Replacing the long-range repulsion in a C₁₁H₁₁ radical with one square by a short-range lower bound

The molecule is C₁₁H₁₁, with the SMILES [CH2]C(=CC=C)C1=CC(=C)C1=C. Its 11 carbons, numbered in that order, have one π orbital each, and the 11 bonds are 1–2–3–4–5, 6–7–8–9, 10–11, 2–6, 6–10 and 8–10. The Hamiltonian is H = −t Σ hᵢⱼ + U Σ nᵢ↑nᵢ↓ + Σ Vᵢⱼ(nᵢ − 1)(nⱼ − 1), where hᵢⱼ = Σσ (c†ᵢσ cⱼσ + h.c.) hops along a bond. Here t = 2.4 eV and U = 11.13 eV. The geometry is idealized as flat, with bonds of 1.4 Å, regular rings, radial bonds from the rings and 120° angles in the chains; 6–2–3–4, 1–2–6–7 and 2–3–4–5 are trans. The last sum has each pair of atoms once. At r Å apart, Vᵢⱼ is the Mataga–Nishimoto form U/(1 + Ur/14.4) rounded to 0.01 eV, which at the shortest distances gives 5.35 eV at 1.40 Å, 4.40 eV at 1.98 Å and 3.87 eV at 2.425 Å.

E₀ is the lowest energy of this finite Pariser–Parr–Pople model with 11 π electrons. How much of the repulsion can a short-range model keep, while staying below it as an operator?

Bounds are rounded outwards (lower ones down, upper ones up), and the uniform repulsion W is rounded down. Errors come from the printed numbers.

Up to one-body terms the repulsion is ½Σᵢⱼ Vᵢⱼnᵢnⱼ, with Vᵢᵢ = U. Some of its rows are:
atom 1: 11.13, 5.35, 3.87, 3.52, 2.62, 3.87, 2.83, 2.59, 2.09, 3.28, 3.13
atom 2: 5.35, 11.13, 5.35, 3.87, 2.88, 5.35, 3.71, 3.08, 2.37, 3.71, 3.08
atom 3: 3.87, 5.35, 11.13, 5.35, 3.87, 3.87, 3.28, 2.59, 2.09, 2.83, 2.38
atom 4: 3.52, 3.87, 5.35, 11.13, 5.35, 2.88, 2.49, 2.09, 1.74, 2.29, 2.04
atom 5: 2.62, 2.88, 3.87, 5.35, 11.13, 2.34, 2.16, 1.82, 1.56, 1.92, 1.72
atom 6: 3.87, 5.35, 3.87, 2.88, 2.34, 11.13, 5.35, 4.40, 3.08, 5.35, 3.71

Put xᵢ = nᵢ − 1, so that Σxᵢ = 0; all eigenvalues below are on such neutral vectors. If V − W is positive semidefinite on them, dropping ½x·(V − W)x can only lower the energy. This is Onsager's argument, and it leaves the repulsion W and a one-body potential. The simpler model's ground state, tried in the full H, also gives an upper bound. A uniform on-site W can be as large as V's least eigenvalue, 4.483 eV, whose charge pattern is (0.13, −0.40, 0.20, −0.09, 0.02, 0.51, −0.32, 0.39, −0.13, −0.47, 0.16). With W = 4.48 eV, the dropped term's mean in H's numerical ground state is spread over V's eigenvectors as follows.

eigenvalue v | ⟨x²⟩ along it | ½(v − 4.48)⟨x²⟩
4.483 | 0.5171 | 0.001
4.828 | 0.4899 | 0.085
5.250 | 0.4356 | 0.168
5.704 | 0.4289 | 0.262
5.921 | 0.3973 | 0.286
6.782 | 0.2530 | 0.291
8.014 | 0.1677 | 0.296
9.092 | 0.1495 | 0.345
10.644 | 0.1102 | 0.340
16.366 | 0.0296 | 0.176

A small semidefinite program then chooses, for each of three ranges, a W that is positive semidefinite on neutral vectors and makes that mean nearly least, and V − W ⪰ 0 is checked exactly after rounding. The longest-ranged W is not shown. The table has each entry where some W isn't 0.

atom or pair | V | W on-site | W up to one bond
1 | 11.13 | 6.68 | 7.13
2 | 11.13 | 3.59 | 6.22
3 | 11.13 | 5.57 | 6.10
4 | 11.13 | 3.69 | 6.23
5 | 11.13 | 7.23 | 7.85
6 | 11.13 | 4.56 | 5.18
7 | 11.13 | 5.19 | 6.09
8 | 11.13 | 3.49 | 5.98
9 | 11.13 | 6.67 | 7.27
10 | 11.13 | 3.97 | 6.26
11 | 11.13 | 6.33 | 7.03
1–2 | 5.35 | 0 | 1.09
2–3 | 5.35 | 0 | 0.96
2–6 | 5.35 | 0 | 0.65
3–4 | 5.35 | 0 | 0.61
4–5 | 5.35 | 0 | 1.50
6–7 | 5.35 | 0 | 0.42
6–10 | 5.35 | 0 | 0.56
7–8 | 5.35 | 0 | 0.66
8–9 | 5.35 | 0 | 1.15
8–10 | 5.35 | 0 | 0.68
10–11 | 5.35 | 0 | 1.22

Each interacting model's energy is certified by Barta's inequality in Lieb's cone of spin-reflection-positive states, in about 1.1 s. The best determinant found gives −16.795 eV, which is 2.111 eV above the last row's upper bound. Errors are measured from that bound, as shares of this correlation energy.

W | largest eigenvalue of V − W | dropped term's mean in H's state | Σ⟨nᵢ↑nᵢ↓⟩ in the simpler model | E₀ ≥ | E₀ ≤ | lower bound's error
none (Hartree) | 16.37 | 8.923 | 2.67 | −31.426 | −14.873 | 593%
uniform on-site | 11.89 | 2.250 | 1.79 | −21.479 | −18.517 | 122%
on-site | 11.42 | 1.533 | 1.66 | −20.627 | −18.681 | 82%
up to one bond | 8.14 | 0.687 | 1.57 | −19.640 | −18.855 | 35%
up to two bonds | 5.57 | 0.343 | 1.53 | −19.264 | −18.891 | 17%
all of V | 0.00 | 0.000 | 1.49 | −18.907 | −18.906 | –

Cutting V off in the fluctuations x, while keeping the one-body potential, isn't safe. Taking U alone or U and the bonds' Vᵢⱼ as W leaves least eigenvalues of −6.65 and −7.92 eV in V − W, and gives energies of about −13.032 and −19.074 eV, the first of which is above E₀.